Order of two Bloch levels at k = (0, 1, 0) in a base-centred orthorhombic lattice with space group Cmcm

A particle in the infinite continuum has H = −∇² + V, with

V = 0.3 C₁ + 0.1 C₂
C₁ = cos x cos y
C₂ = cos 2x sin 2y sin z

The coordinates are the phases bᵢ·r of the conventional cell's reciprocal basis, so ∇² = ∂x² + 0.75∂y² + 1.25∂z², with energies in units of ħ²b₁²/2m. Reciprocal vectors G = (h, j, l) have integer entries with h + j even, and |G|² = h² + 0.75j² + 1.25l².

At Bloch vector k = (0, 1, 0), sector A is even under (x, y, z) → (−x, y, z), (x, −y, z + π) and (−x, y, −z + π). Sector B is even under (−x, y, z), and odd under (x, −y, z + π) and (−x, −y, −z). Bound their lowest levels, E_A and E_B, and Δ = E_B − E_A.

Bounds and percentage ranges are rounded outwards (lower limits down, upper ones up). Percentages, and bounds on Δ for this V, come from the printed numbers.

Term by term V ≥ −(0.3×1 + 0.1×1) = −0.4, and subdividing the cell proves V ≥ v = −0.349.

Sector A has symmetrized waves of kinetic energy 0.75, 1, 2, …, of which eight are needed.

function | kinetic energy t | mean square
f₁ = cos y | 0.75 | 1/2
f₂ = cos x | 1 | 1/2
f₃ = cos x cos 2y | 4 | 1/4
f₄ = cos 2x cos y | 4.75 | 1/4
f₅ = cos x sin 2y sin z | 5.25 | 1/8
f₆ = cos 2x sin y sin z | 6 | 1/8
f₇ = cos 2x sin 3y sin z | 12 | 1/8
f₈ = cos 3x sin 2y sin z | 13.25 | 1/8

C₁f₁ = (1/2) f₂ + (1/2) f₃
C₂f₁ = (1/2) f₆ + (1/2) f₇
Vf₁ = 0.15 f₂ + 0.15 f₃ + 0.05 f₆ + 0.05 f₇
C₁f₂ = (1/2) f₁ + (1/2) f₄
C₂f₂ = (1/2) f₅ + (1/2) f₈
Vf₂ = 0.15 f₁ + 0.15 f₄ + 0.05 f₅ + 0.05 f₈

So f₁ has energy θ = 0.75, and squared couplings (after normalization) w₂ = 0.15² = 0.0225, w₃ = 0.15²/2 = 0.01125, w₆ = 0.05²/4 = 0.000625 and w₇ = 0.05²/4 = 0.000625. Orthogonal to f₁ and f₂, H ≥ t + v ≥ 2 − 0.349 = 1.651. So E = 0.675 is a lower bound if the Schur complement of H − E on f₁ and f₂ is nonnegative. Each other function lowers that by at most the product of its couplings over t + v − E, which leaves 1/2 × [[a, b], [b, c]], with
a = 0.075 − 0.01125/2.976 − 0.000625/4.976 − 0.000625/10.976 ≥ 0.071
c = 0.325 − 0.01125/3.726 − 0.000625/4.226 − 0.000625/12.226 ≥ 0.3217
b = 0.15
As a > 0 and ac ≥ b², E_A ≥ 0.675. From above, f₁ + u f₂ has energy (0.75 + 0.3 u + u²)/(1 + u²), and u = −0.47 gives E_A ≤ 0.680.

Sector B starts at t = 0.75, 2, 2.25, …, of which eleven are needed.

function | t | mean square
g₁ = sin y | 0.75 | 1/2
g₂ = cos x sin z | 2.25 | 1/4
g₃ = cos x sin 2y | 4 | 1/4
g₄ = cos 2x sin y | 4.75 | 1/4
g₅ = cos 2x cos y sin z | 6 | 1/8
g₆ = sin 3y | 6.75 | 1/2
g₇ = cos 3x sin z | 10.25 | 1/4
g₈ = cos 2x sin 3y | 10.75 | 1/4
g₉ = cos 2x cos 3y sin z | 12 | 1/8
g₁₀ = cos x cos 4y sin z | 14.25 | 1/8
g₁₁ = cos 3x cos 4y sin z | 22.25 | 1/8

C₁g₁ = (1/2) g₃
C₂g₁ = (1/2) g₅ − (1/2) g₉
Vg₁ = 0.15 g₃ + 0.05 g₅ − 0.05 g₉
C₁g₃ = (1/4) g₁ + (1/4) g₄ + (1/4) g₆ + (1/4) g₈
C₂g₃ = (1/4) g₂ + (1/4) g₇ − (1/4) g₁₀ − (1/4) g₁₁
Vg₃ = 0.075 g₁ + 0.025 g₂ + 0.075 g₄ + 0.075 g₆ + 0.025 g₇ + 0.075 g₈ − 0.025 g₁₀ − 0.025 g₁₁

Here θ = 0.75, and w₃ = 0.15²/2 = 0.01125, w₅ = 0.05²/4 = 0.000625 and w₉ = 0.05²/4 = 0.000625. Keeping g₁ and g₃, with E = 0.7463 below 2 − 0.349:
a = 0.0037 − 0.000625/4.9047 − 0.000625/10.9047 ≥ 0.00351
c = 1.62685 − 0.0003125/1.1547 − 0.0028125/3.6547 − 0.005625/5.6547 − 0.0003125/9.1547 − 0.0028125/9.6547 − (1/6400)/13.1547 − (1/6400)/21.1547 ≥ 1.62447
b = 0.075
As a > 0 and ac ≥ b², E_B ≥ 0.7463. From above, g₁ + u g₃ has energy (0.75 + 0.15 u + 2 u²)/(1 + 0.5 u²), and u = −0.046 gives E_B ≤ 0.7466.

So far 0.0663 ≤ Δ ≤ 0.0716, which already puts A lower. Now let P project on a sector's n functions of least kinetic energy, listed above or not. Ritz's upper bound ignores the rest. Schur's lower bound keeps the couplings to them, but lowers V to −0.349 among them. Aronszajn's lowers W = V + 0.349 ≥ 0 to WP(PWP)⁻¹PW, and also bounds the second level, which Temple's inequality needs.

sector | n | Ritz (upper) | Schur | Aronszajn | Temple | (upper − best lower)/splitting | time
A | 1 | 0.75 | 0.54 | 0.58 | 0.47 | 242% | 5 ms
A | 3 | 0.6798 | 0.6759 | 0.6759 | 0.6474 | 5.6% | 5 ms
A | 7 | 0.67640 | 0.67623 | 0.67623 | 0.67340 | 0.24% | 5 ms
A | 16 | 0.676297 | 0.676239 | 0.676239 | 0.674656 | 0.083% | 5 ms
A | 36 | 0.67624117 | 0.67624114 | 0.67624114 | 0.67623978 | 4.3×10⁻⁵% | 7 ms
B | 1 | 0.7500 | 0.7459 | 0.7459 | 0.7361 | 5.8% | 5 ms
B | 3 | 0.7500 | 0.7459 | 0.7459 | 0.7393 | 5.8% | 4 ms
B | 7 | 0.74655 | 0.74635 | 0.74635 | 0.74546 | 0.29% | 5 ms
B | 18 | 0.74636223 | 0.74636214 | 0.74636214 | 0.74636121 | 0.00013% | 6 ms

Hence 0.07012097 ≤ Δ ≤ 0.07012109, and A is lower. Among all the levels at this k (uncertified), E_A is band 1 and E_B is band 2.

First-order perturbation theory gives Δ = 0, missing the splitting. Second order gives 0.75 − 0.0225/0.25 − 0.01125/3.25 − 0.000625/5.25 − 0.000625/11.25 ≈ 0.65636386 for A, which is provably too low, by about 28% of |Δ|. For B it gives 0.75 − 0.01125/3.25 − 0.000625/5.25 − 0.000625/11.25 ≈ 0.74636386, which is provably too high, by 0.0023% to 0.0025% of |Δ|.

With λV in place of V, the two unrounded second-order sums predict Δ ≈ 0.09 λ².

λ | predicted | certified Δ
−1 | 0.0900 | [0.0701, 0.0702]
0.25 | 0.00563 | [0.00550, 0.00551]
0.5 | 0.0225 | [0.0207, 0.0208]
1 | 0.0900 | [0.0701, 0.0702]
2 | 0.360 | [0.198, 0.199]
4 | 1.44 | [0.480, 0.481]